A particle in a dodecomino

A · · ·
B C D E
F G H I
J K L ·

A to L are unit squares. Bound the lowest eigenvalue λ of the continuum −∇² in the lettered region, with ψ = 0 on its walls. Which shared edges matter most to the lower bound?

Bounds are rounded outwards (lower ones down, upper ones up). Gaps and losses come from the printed bounds.

Enlarging the region lowers λ, so the enclosing 4×4 box gives λ ≥ π²(1/16 + 1/16) ≥ 1.233. Rounding it into a disc of the same area 12 also lowers it (Faber–Krahn), so λ ≥ 2.4048²π/12 ≥ 1.514. Along a wall-to-wall chord of length ℓ, the kinetic energy is at least π²/ℓ² per unit probability. Summed over the axis-parallel chords through a point, 1/ℓ² is 1/16 + 1/16 = 1/8 in B and F; 1/16 + 1/9 = 25/144 in C, D, G, H and J; 1/9 + 1/9 = 2/9 in K and L; 1/16 + 1/4 = 5/16 in E and I; 1/16 + 1 = 17/16 in A. So λ ≥ π²/8 ≥ 1.233.

The inscribed 3×3 rectangle BCDFGHJKL gives λ ≤ 2π²/9 ≤ 2.194. A better trial state mixes the normalized ground states of two rectangles, each extended by zero: u₁ on BCDFGHJKL (3×3, level 2.194) and u₂ on BCDEFGHI (4×2, level 3.085). Where they overlap, (∫uᵢuⱼ, ∫∇uᵢ·∇uⱼ) is (0.722, 1.24) for u₁u₂. These are rounded to the safe side, and ψ = 10u₁ + 3u₂ has ∫ψ² ≥ 152.32 and ∫|∇ψ|² ≤ 321.565, so λ ≤ 2.112.

Hersch's method gives each shared edge its own number p, and adds p∫ψ² over that edge to the energy on one side and −p∫ψ² on the other, which changes nothing in total. Each square then separates into intervals with these Robin coefficients at their ends (∞ at walls), and λ is at least the lowest square's level. The table gives each interval's two coefficients and its ground state, with rounded constants and coordinates measured within the square, and adds up the exact levels, each rounded down.

square | x ends: ground state | y ends: ground state | level ≥
A | (∞, ∞): sin(πx) | (−2.84, ∞): sinh(2.82(1−y)) | 9.869 − 7.952 = 1.917
B | (∞, −0.47): sin(1.20x) | (−0.53, 2.84): sin(0.670(1−y) + 0.23) | 1.431 + 0.448 = 1.879
C | (0.47, 0.15): cos(0.754x − 0.56) | (−0.52, ∞): sin(1.14(1−y)) | 0.568 + 1.309 = 1.877
D | (−0.15, 0.87): cos(0.687x + 0.21) | (−0.48, ∞): sin(1.19(1−y)) | 0.472 + 1.407 = 1.879
E | (−0.87, ∞): sin(0.616(1−x)) | (−0.44, ∞): sin(1.23(1−y)) | 0.380 + 1.503 = 1.883
F | (∞, −0.71): sin(0.906x) | (0.63, 0.53): cos(1.03y − 0.55) | 0.821 + 1.054 = 1.875
G | (0.71, 0.23): cos(0.910x − 0.66) | (0.63, 0.52): cos(1.02y − 0.55) | 0.828 + 1.045 = 1.873
H | (−0.23, 1.42): sin(0.781(1−x) + 0.50) | (1.01, 0.48): cos(1.13y − 0.73) | 0.610 + 1.278 = 1.888
I | (−1.42, ∞): sinh(1.17(1−x)) | (∞, 0.44): sin(1.81y) | −1.371 + 3.273 = 1.902
J | (∞, −0.7): sin(0.921x) | (∞, −0.63): sin(1.02y) | 0.847 + 1.031 = 1.878
K | (0.7, 0.26): cos(0.923x − 0.65) | (∞, −0.63): sin(1.02y) | 0.852 + 1.031 = 1.883
L | (−0.26, ∞): sin(1.39(1−x)) | (∞, −1.01): sinh(0.173y) | 1.918 − 0.031 = 1.887

Hence λ ≥ 1.873, set by G. Subdividing tightens this. Each row below uses the optimal p on its grid for the lower bound, and Rayleigh–Ritz with piecewise biquadratic functions for the upper one. Graded parts grow as 1:3:5:… from both ends.

parts per side | numbers p | functions | lower | upper | gap/upper | time
1 | 16 | 33 | 1.880 | 1.947 | 3.4% | 8 ms
2 equal | 80 | 161 | 1.904 | 1.938 | 1.8% | 20 ms
4 equal | 352 | 705 | 1.919 | 1.935 | 0.83% | 40 ms
8 equal | 1472 | 2945 | 1.9267 | 1.9337 | 0.36% | 0.1 s
8 graded | 1472 | 2945 | 1.9294 | 1.9331 | 0.19% | 0.1 s
16 graded | 6016 | 12033 | 1.9319 | 1.9330 | 0.057% | 0.6 s

The certificate's 1.873 closes 86% of the gap between Faber–Krahn's 1.514 and the upper bound 1.9330.

The undivided squares give 1.880 with optimal p. Here one edge at a time is held at p = 0, a plain Neumann cut, and the others are re-optimized.

edge | size of its best p | λ ≥ | loss
H–I | 1.43 | 1.691 | 0.189
H–L | 1.01 | 1.715 | 0.165
F–G | 0.70 | 1.738 | 0.142
G–K | 0.63 | 1.749 | 0.131
C–G | 0.52 | 1.775 | 0.105
D–H | 0.48 | 1.817 | 0.063
A–B | 2.85 | 1.831 | 0.049
D–E | 0.87 | 1.843 | 0.037
J–K | 0.70 | 1.844 | 0.036
G–H | 0.24 | 1.848 | 0.032
F–J | 0.62 | 1.853 | 0.027
B–C | 0.48 | 1.856 | 0.024
B–F | 0.52 | 1.859 | 0.021
K–L | 0.26 | 1.873 | 0.007

No other edge costs more than the last row. The largest p, 2.85 at A–B, isn't the most needed: its two squares hold 3.3% of the best trial state, and those of H–I hold 21%.